Ground-state phase diagram of the Ising model on the fcc lattice

The infinite fcc lattice consists of the integer points (x, y, z) with x + y + z even, with metric R² = x² + y² + z². Each site has a spin σ = ±1, and H = Σ J σᵢσⱼ + Σ Y σᵢσⱼσₖσₗ, counting each pair once, with couplings labelled by symmetry class. Y acts on every image of the square (1,−1,0), (0,0,0), (2,0,0), (1,1,0) (3 per site).

class | R² | example | pairs per site
1 | 2 | (0,0,0) to (1,1,0) | 6
2 | 4 | (0,0,0) to (2,0,0) | 3

Bound the ground-state energy per site, E₀, for all real J₁, J₂ and Y.

With spatial averages C = ⟨σᵢσⱼ⟩ and U = ⟨σᵢσⱼσₖσₗ⟩, the energy per site is E = 6J₁C₁ + 3J₂C₂ + 3YU. An inequality that holds in every state of a small cluster can be averaged over all the cluster's symmetry images. That makes it a linear constraint on these moments in any configuration, periodic or not. Below, a, b, c, … are the values on a cluster's sites, in order, and brackets give the classes of their pairs.

On the square a (1,−1,0), b (0,0,0), c (2,0,0), d (1,1,0), add these lines, whose means follow the arrows:
  −(ad + bc) → −2C₂
  abcd → U
Over 2⁴ states the least sum is −1, so L₁ = 1 − 2C₂ + U ≥ 0.
On the square a (1,−1,0), b (0,0,0), c (2,0,0), d (1,1,0) [ab, ac, bd, cd in class 1; ad, bc in 2; abcd in U], ⟨(1−a)(1+b)(1+c)(1−d) + (1+a)(1−b)(1−c)(1+d)⟩ = 2 − 8C₁ + 4C₂ + 2U, so L₂ = 1 − 4C₁ + 2C₂ + U ≥ 0.
On the sites of L₂, ⟨(1−a)(1−b)(1−c)(1−d) + (1+a)(1+b)(1+c)(1+d)⟩ = 2 + 8C₁ + 4C₂ + 2U, so L₃ = 1 + 4C₁ + 2C₂ + U ≥ 0.
On a (1,−1,0), b (0,0,0), c (2,0,0), d (1,1,0), e (1,0,1), add:
  2(ae + be + ce + de) + ab + ac + bd + cd → 12C₁
  ad + bc → 2C₂
  −abcd → −U
Over 2⁵ states the least sum is −3, so L₄ = 3 + 12C₁ + 2C₂ − U ≥ 0.
On the regular octahedron a (1,0,−1), b (1,−1,0), c (0,0,0), d (2,0,0), e (1,1,0), f (1,0,1), add:
  abef + acdf + bcde → 3U
Over 2⁶ states the least sum is −1, so L₅ = 1 + 3U ≥ 0.

These, with the obvious 1 − U ≥ 0, enclose a polytope with 6 vertices. As E is linear, its least value at a vertex bounds E₀ from below.

vertex | k with Lₖ = 0 | C₁ | C₂ | U | E
I | 1, 2 | 1 | 1 | 1 | 6J₁ + 3J₂ + 3Y
II | 2, 3, 4 | 0 | −1 | 1 | 3Y − 3J₂
III | 1, 4 | −1/3 | 1 | 1 | 3J₂ + 3Y − 2J₁
IV | 1, 2, 5 | 1/3 | 1/3 | −1/3 | 2J₁ + J₂ − Y
V | 2, 3, 5 | 0 | −1/3 | −1/3 | −J₂ − Y
VI | 1, 3, 4, 5 | −1/3 | 1/3 | −1/3 | J₂ − 2J₁ − Y

Periodic structures realize these:
I: σ = +1 everywhere.
II: σ = −1 only where x + y − z ≡ 0 mod 4 (2-site cell, L1₁ order).
III: σ = −1 only where y ≡ 0 mod 2 (2-site cell, L1₀ order).
IV: σ = −1 only where z ≡ 0, 1 mod 4 (4-site cell).
V: σ = −1 only where x − z ≡ 0, 1 mod 4 (4-site cell).
VI: σ = −1 only where 2x + z ≡ 0, 1 mod 4 (4-site cell, chalcopyrite-like order).

As all 6 are realized, the bound is always exact. A realized vertex is a ground state wherever no adjacent vertex (in brackets) is lower:
I: J₁ + J₂ ≤ 0 (II), J₁ ≤ 0 (III), 2J₁ + J₂ + 2Y ≤ 0 (IV).
II: J₁ + J₂ ≥ 0 (I), 3J₂ ≥ J₁ (III), J₂ ≥ 2Y (V), 2J₂ ≥ J₁ + 2Y (VI).
III: J₁ ≥ 0 (I), J₁ ≥ 3J₂ (II), J₂ + 2Y ≤ 0 (VI).
IV: 2J₁ + J₂ + 2Y ≥ 0 (I), J₁ + J₂ ≤ 0 (V), J₁ ≤ 0 (VI).
V: 2Y ≥ J₂ (II), J₁ + J₂ ≥ 0 (IV), J₂ ≥ J₁ (VI).
VI: J₁ + 2Y ≥ 2J₂ (II), J₂ + 2Y ≥ 0 (III), J₁ ≥ 0 (IV), J₁ ≥ J₂ (V).

The last table starts from the box in which each moment has its own range, and admits the Lₖ by cluster size. It counts the region's vertices and those that a structure realizes. The searches whose results were kept took 0.1 s, with candidate clusters and inequalities already listed.

inequalities | vertices | realized | relative volume
none | 8 | 1 | 8.10
up to 4 sites | 4 | 2 | 1.35
up to 5 sites | 5 | 4 | 1.05
up to 6 sites | 6 | 6 | 1.00